The ground-state spin of Mn₈ as a ring of 8 with second-neighbour bonds

Sites 1, 2, 3, 4, 6, 8 are Mn²⁺ (s = 5/2); sites 5, 7 are Mn³⁺ (s = 2). H = Σ J Sᵢ·Sⱼ over 16 bonds (model values, cm⁻¹):
J = 6 on 1–7, 3–5
J = 4 on 1–2, 1–8, 2–3, 3–4
J = −4 on 4–5, 5–6, 5–7, 6–7, 7–8
J = 1 on 1–3, 2–4, 2–8, 4–6, 6–8
Without diagonalizing, which total spin from 0 to 19 has the least energy E(S)? M is the total Sᶻ.

Bounds, including those in the coupled state's steps, are rounded outwards (lower ones down, upper ones up). Differences and the percentage come from the printed bounds.

Lieb–Mattis fails on the loop 1–2–3–1, with its 3 antiferromagnetic bonds. A best collinear state turns 2, 4…8 down and frustrates 1–3, 2–4, 2–8, 4–6, 6–8, for an energy −287.25 + 2×31.25 = −224.75 and |M| = 9.

S(A) sums the spins on the sites A, and a ⊗ b → c gives the sizes of two spins and of their sum. In a coupled state Sᵢ acts as gᵢS(A) (projection theorem), with g = 1 at first. Joining A to B adds the energy K times the product S(A)·S(B), where K = Σ J gᵢgⱼ over the bonds between them:
  Align S(2,4,5) to 7: g = 2/7 for s = 2 and 5/14 for s = 5/2, inner bonds 1×6.25 − 4×5 = −13.75.
  Align S(7,8) to 9/2: g = 4/9 for s = 2 and 5/9 for s = 5/2, inner bonds −4×5 = −20.
  S(2,4,5) with S₃, 7 ⊗ 5/2 → 9/2: product (24.75 − 56 − 8.75)/2 = −20, K = 2×4×(5/14) + 6×(2/7) = 32/7, energy −640/7; g scales by (56 − 20)/24.75 = 16/11 and −5/11.
  S(2,3,4,5) with S(7,8), 9/2 ⊗ 9/2 → 9: product (90 − 24.75 − 24.75)/2 = 20.25, K = 1×(40/77)×(5/9) − 4×(32/77)×(4/9) = −104/231, energy −702/77; g scales by 1/2 and 1/2.
  S₁ with S(2,3,4,5,7,8), 5/2 ⊗ 9 → 13/2: product (48.75 − 8.75 − 90)/2 = −25, K = 4×(20/77) + 1×(−5/22) + 6×(2/9) + 4×(5/18) = 4513/1386, energy < −81.403; g scales by (8.75 − 25)/48.75 = −1/3 and 4/3.
  S(1…5,7,8) with S₆, 13/2 ⊗ 5/2 → 9: product (90 − 48.75 − 8.75)/2 = 16.25, K = 1×(80/231) − 4×(64/231) − 4×(8/27) + 1×(10/27) = −298/189, energy −9685/378.
So min E ≤ −13.75 − 20 − 640/7 − 702/77 − 81.403 − 9685/378 < −241.32, with S = 9. A matrix-product state certifies E(9) ≤ −245.26. Any sector with a lower bound above that is out.

Split H − 23.75M into solvable pieces, whose minima add up to a lower bound. M′ is a piece's own M:
  −4 S₄·S₅ is least at 5/2 ⊗ 2 → 9/2: 4×(−5) = −20; likewise S₇·S₈
  0.75 S₄·S₆ − 3.75M′ is least at 5/2 ⊗ 5/2 → 4: 0.75×1.25 − 3.75×4 = −14.0625; likewise S₆·S₈
  −4 S₅·S₆ is least at 2 ⊗ 5/2 → 9/2: 4×(−5) = −20; likewise S₆·S₇
  −4 S₅·S₇ is least at 2 ⊗ 2 → 4: 4×(−4) = −16
  2.5 S₁·S(2,7) − 8M′ is least at 5/2 ⊗ 9/2 → 3: 2.5×(−10.75) − 8×3 = −50.875; likewise S₃·S(2,5)
  3.5 S₁·S(7,8) − 14M′ is least at 5/2 ⊗ 9/2 → 3: 3.5×(−10.75) − 14×3 = −79.625; likewise S₃·S(4,5)
  0.25 S₂·S(4,8) − 1.75M′ is least at 5/2 ⊗ 5 → 13/2: 0.25×5 − 1.75×(13/2) = −10.125
  0.5 S(1,2,3)² is least at spin 1/2: 0.5×0.75 = 0.375
  0.25 S(1,2,8)² − 1.75M′ is least at spin 5/2: 0.25×8.75 − 1.75×(5/2) = −2.1875; likewise S(2,3,4)²
  0.25 S(2,6)·S(4,8) − 2.5M′ is least at 5 ⊗ 5 → 9: 0.25×15 − 2.5×9 = −18.75
Bonds in several pieces get their full J: 2.5 + 1 + 0.5 = 4 on 1–2; 3.5 + 2.5 = 6 on 1–7; 3.5 + 0.5 = 4 on 1–8; 0.5 + 2×0.25 = 1 on 2–4; 0.75 + 0.25 = 1 on 4–6 (and bonds equivalent by symmetry). The pieces' fields total 14 + 8 + 1.75 = 23.75 on 1, 3; 2×8 + 2.5 + 3×1.75 = 23.75 on 2; 14 + 3.75 + 2.5 + 2×1.75 = 23.75 on 4, 8; 14 + 8 = 22 on 5, 7; 2×3.75 + 2.5 = 10 on 6. The field missing on single spins costs at most 2×1.75×2 + 13.75×(5/2) = 41.375. Subtract the squares' s(s+1) terms, 26.25. The sum is −2×20 − 2×14.0625 − 2×20 − 16 − 2×50.875 − 2×79.625 − 10.125 + 0.375 − 2×2.1875 − 18.75 − 41.375 − 26.25 = −485.625, so at M = S, E(S) ≥ −485.625 + 23.75S. That reaches −245.26 at S ≈ 10.12, and excludes S ≥ 11.

A moment bound minimizes ⟨H⟩ requiring only ⟨O†O⟩ ≥ 0 for spin polynomials O of a given degree (at degree 3, scalars and vectors on connected sites), and that S² acts as S(S+1) in the moments used. Optimality adds two facts about a sector's lowest state: ⟨[H, Sᵢ·Sⱼ×Sₖ]⟩ = 0, and ⟨[O, [H, O]]⟩ ≥ 0 for O = Σ c Sᵢ·Sⱼ. Certified bounds on E(S) (costs are for S = 9), with a dash where one wasn't run:
S | multiplets | degree 1 (16 moments, <0.1 s) ≥ | degree 2 (230, 0.1 s) ≥ | + optimality (230, 0.2 s) ≥ | + degree 3 (1752, 3 s) ≥ | trial ≤
0 | 2085 | −214.71 | – | – | – | –
1 | 6005 | −224.19 | – | – | – | –
2 | 9225 | −236.39 | – | – | – | –
3 | 11,425 | −249.70 | −202.82 | – | – | –
4 | 12,460 | −263.02 | −212.12 | – | – | –
5 | 12,370 | −275.09 | −220.46 | – | – | –
6 | 11,355 | −286.01 | −227.80 | – | – | –
7 | 9715 | −295.94 | −234.33 | – | – | –
8 | 7775 | −304.99 | −240.20 | −240.08 | −239.47 | −239.45
9 | 5825 | −313.25 | −245.45 | −245.41 | −245.28 | −245.26
10 | 4081 | −320.80 | −224.14 | −224.03 | −223.34 | −223.18
The spins not listed are already excluded.

Degree 1 removes S = 0, 1 and 2; degree 2 removes S = 3 to 8 and 10. E(9) is enclosed to 0.02 cm⁻¹ (0.0082% of 245.26). So the ground state has S = 9, as the collinear state suggests. The lowest level of another spin lies between −239.47 + 245.26 = 5.79 and −239.45 + 245.28 = 5.83 cm⁻¹ higher.

Uncertified mean ⟨Sᶻᵢ⟩ at M = S = 9 in the last relaxation (trial state in brackets): −2.11 (−2.11) on {1,3}, 2.29 (2.29) on {2}, 2.34 (2.34) on {4,8}, 1.89 (1.89) on {5,7}, 2.49 (2.49) on {6}. Over all sites they add up to M, apart from rounding.